Bottom of the lowest band, from local energies, in a tetragonal lattice with space group P4/m

A particle in the infinite continuum has H = −∇² + V, where

V = 0.6 C₁ + 0.3 C₂
C₁ = cos x cos z + cos y cos z
C₂ = cos(2x + y) + cos(x − 2y)

The coordinates are the phases bᵢ·r of the cell's reciprocal basis, so ∇² = ∂x² + ∂y² + 0.75∂z², with energies in units of ħ²b₁²/2m. Reciprocal vectors G = (h, j, l) have integer entries, and |G|² = h² + j² + 0.75l². Bound the least energy E₀, which is measured from V's mean.

Bounds are rounded outwards (lower ones down, upper ones up). Percentages come from the printed numbers.

Term by term, V ≥ v = −(0.6×2 + 0.3×2) = −1.8. To improve on E₀ ≥ −1.8, write H = (∇ + ∇S)†·(∇ + ∇S) + ε, with S real and periodic. Here ε = V + ∇²S − |∇S|² is the local energy of exp(−S). The first term is nonnegative and annihilates exp(−S), so min ε ≤ E₀ ≤ max ε (Barta).

Build S from C₁ and C₂. Each symmetrized wave C below has −∇²C = tC, so its coefficient in ∇Cᵢ·∇Cⱼ is that in CᵢCⱼ times (tᵢ + tⱼ − t)/2.

wave | t | size at most
C₁ | 1.75 | 2
C₂ | 5 | 2
C₃ = cos x cos y | 2 | 1
C₄ = cos x cos y cos z | 2.75 | 1
C₅ = cos 2z | 3 | 1
C₆ = cos 2x + cos 2y | 4 | 2
C₇ = cos 2x cos z + cos 2y cos z | 4.75 | 2
C₈ = cos x cos y cos 2z | 5 | 1
C₉ = cos 2x cos 2z + cos 2y cos 2z | 7 | 2
C₁₀ = cos 2x cos 2y cos z | 8.75 | 1
C₁₁ = cos(3x − y) + cos(x + 3y) | 10 | 2
C₁₂ = cos(3x + y) cos z + cos(x − 3y) cos z | 10.75 | 2
C₁₃ = cos(4x + 2y) + cos(2x − 4y) | 20 | 2

C₁² = 1/2 + C₃ + (1/2) C₅ + (1/4) C₆ + C₈ + (1/4) C₉, so |∇C₁|² = 7/8 + (3/4) C₃ + (1/8) C₅ − (1/16) C₆ − (3/4) C₈ − (7/16) C₉
C₁C₂ = C₄ + (1/2) C₇ + C₁₀ + (1/2) C₁₂, so ∇C₁·∇C₂ = 2 C₄ + (1/2) C₇ − C₁₀ − C₁₂
C₂² = 1 + C₁₁ + (1/2) C₁₃, so |∇C₂|² = 5 − (5/2) C₁₃

For S = s₁C₁ + s₂C₂, ε has mean −0.875 s₁² − 5 s₂², and its terms include C₁ times 0.6 − 1.75 s₁ and C₂ times 0.3 − 5 s₂.

The coefficients 12/35 and 0.06 would make ∇²S cancel V. Tuned for a term-by-term estimate, S = 0.34 C₁ + 0.06 C₂ gives
ε = −0.11915 + 0.005 C₁ − 0.0867 C₃ − 0.0816 C₄ − 0.01445 C₅ + 0.007225 C₆ − 0.0204 C₇ + 0.0867 C₈ + 0.050575 C₉ + 0.0408 C₁₀ + 0.0408 C₁₂ + 0.009 C₁₃.
The waves add up to at most 0.5763 in size, so E₀ ≥ −0.696.

Tuned for the true minimum, S = 0.31 C₁ + 0.059 C₂ gives
ε = −0.1014925 + 0.0575 C₁ + 0.005 C₂ − 0.072075 C₃ − 0.07316 C₄ − 0.0120125 C₅ + 0.00600625 C₆ − 0.01829 C₇ + 0.072075 C₈ + 0.04204375 C₉ + 0.03658 C₁₀ + 0.03658 C₁₂ + 0.0087025 C₁₃.
At (π/2, π/2, π), ε ≈ −0.300, and subdivision proves −0.310 ≤ ε ≤ 0.13 everywhere.

Since min ε is concave in S, it can be maximized numerically, and then proved by subdivision. The listed waves join S in order of their terms' sizes in the last ε above. The shortfall is measured from the upper end of −0.1244 ≤ E₀ ≤ −0.1243, which Ritz's method and a Schur complement give in 505 fully symmetric functions (the ground state is positive, so it has that symmetry).

waves in S | rounded coefficients of C₁, C₂ | E₀ ≥ | relative shortfall | time
C₁ and C₂ | 0.31, 0.059 | −0.309 | 149% | 59 ms
+ C₄, C₉ | 0.34, 0.057 | −0.252 | 103% | 0.3 s
+ C₃, C₈, C₁₂ | 0.33, 0.056 | −0.203 | 63% | 0.9 s
+ C₅, C₆, C₇, C₁₀, C₁₁, C₁₃ | 0.34, 0.058 | −0.160 | 29% | 4.5 s
+ 13 more from the previous row's ε | 0.34, 0.058 | −0.139 | 12% | 1.2 s

Add one wave to C₁ and C₂ and optimize again, for six of the eleven others. C₃ with a rounded coefficient of −0.034 gives E₀ ≥ −0.295 (removing 7.6% of the shortfall), C₈ with 0.0067 gives −0.304 (2.7%), C₉ with 0.0090 gives −0.260 (27%) and C₁₂ with 0.0025 gives −0.294 (8.1%). C₄ and C₇ each remove little or nothing.

Second-order perturbation theory gives −0.6²×(1/2)/1.75 − 0.3²×1/5 ≈ −0.12086, which is provably too high, by about 2.8% of |E₀|.